The transverse-field Ising model on a triply bridged pair of tetrahedra, at Γ = 1

With Pauli matrices on 8 sites, H = C − Γ Σ Xᵢ and C = Σ J ZᵢZⱼ over 15 bonds:
J = 1 on 1–2, 1–3, 1–4, 2–3, 2–4, 2–7, 3–4, 3–6, 4–5, 5–6, 5–7, 5–8, 6–7, 6–8, 7–8
Bound the lowest energy E₀.

Bounds are rounded outwards (lower ones down, upper ones up), and the values g(b) are rounded down before they are summed. Errors come from the printed bounds.

C is least, −7, in 6 configurations, such as {1,2,5,6} down, which frustrates 1–2, 3–4, 5–6, 7–8. So −7 − 8×1 = −15 ≤ E₀ ≤ −8, the energy with every X = 1. Give each site half of its bonds' energy, of size at most ½Σ|J|. Xᵢ anticommutes with that, so E₀ ≥ −2×√(1² + 1.5²) − 6×√(1² + 2²) ≥ −17.022. That ignores frustration. Sharing out only 0.3C, and bounding the rest by C's minimum, E₀ ≥ −0.7×7 − 2×√(1² + 0.45²) − 6×√(1² + 0.6²) ≥ −14.091.

No off-diagonal element is positive, so E₀ ≥ min Hψ/ψ over configurations, for any ψ > 0 (Barta). Take ψ = r^(C/2) with r = 0.73. If flipping site i raises C by 2bᵢ, then Hψ/ψ = Σ g(bᵢ) with g(b) = −b/2 − 0.73ᵇ, which is at least −2.284 at b = 4, −1.89 at 3, −1.533 at 2, −1.23 at 1, −1 at 0, −0.87 at −1, −0.877 at −2, −1.071 at −3, −1.522 at −4. The worst configuration at each value of C:
C | configurations | down spins of the worst | Hψ/ψ
−7 | 6 | {1,2,5,6} | 6g(2) + 2g(1) ≥ −11.658
−5 | 24 | {2,3,5} | g(4) + 3g(2) + g(1) + 2g(0) + g(−1) ≥ −10.983
−3 | 56 | {1,2,5} | g(4) + 2g(2) + g(1) + 2g(0) + g(−1) + g(−2) ≥ −10.327
−1 | 66 | {2,5} | 2g(4) + 2g(0) + 2g(−1) + 2g(−2) ≥ −10.062
1 | 36 | {1,5} | g(4) + g(3) + g(0) + g(−1) + 4g(−2) ≥ −9.552
3 | 24 | {2,3} | 2g(2) + g(1) + g(0) + 2g(−2) + g(−3) + g(−4) ≥ −9.643
5 | 24 | {1,2} | g(2) + g(1) + 2g(0) + g(−2) + g(−3) + 2g(−4) ≥ −9.755
7 | 12 | {2} | g(4) + g(−1) + 3g(−2) + g(−3) + 2g(−4) ≥ −9.9
9 | 6 | {1} | g(3) + 3g(−2) + g(−3) + 3g(−4) ≥ −10.158
15 | 2 | {} | 2g(−3) + 6g(−4) ≥ −11.274
So Barta's bound is E₀ ≥ −11.658.

The eigenvector certifies −10.39795 ≤ E₀ ≤ −10.39794. It has mean X ≈ 0.78, and weight ≈ 0.25 on the 6 minima of C. Optimized Barta and Rayleigh bounds, with sizes counted after symmetry, and errors from that upper end relative to the 2.39794 that it gains below −8:
  log ψ ∝ C (1 parameter): −11.630 (51%) and −10.308 (3.8%)
  a weight per bond (3 parameters): −11.178 (33%) and −10.355 (1.8%)
  + ZᵢZⱼ at distance 2 (5 parameters): −10.799 (17%) and −10.387 (0.46%)
  + all ZᵢZⱼ (6 parameters): −10.714 (13%) and −10.3886 (0.39%)
  + any function of each bᵢ (9 parameters): −10.458 (2.5%) and −10.39710 (0.035%)
Minimizing ⟨H⟩ subject only to ⟨O†O⟩ ≥ 0 needs no enumeration. It gives −10.636 (9.9%; 20 moments) with O spanned by 1 and single Paulis, −10.636 (9.9%; 40 moments) with bond ZZ too and −10.4065 (0.36%; 204 moments, 0.2 s) with all bond strings.

The two simple lower bounds at other fields, each retuned, with wC shared out among the sites and the rest bounded by C's minimum:
Γ | w | anticommutation ≥ | r | Barta ≥ | E₀ ≤
0.25 | 0.05 | −8.79 | 0.53 | −7.69 | −7.16
3 | 0.85 | −28.26 | 0.8686 | −25.80 | −25.01
10 | 1 | −81.42 | 0.9536 | −80.64 | −80.34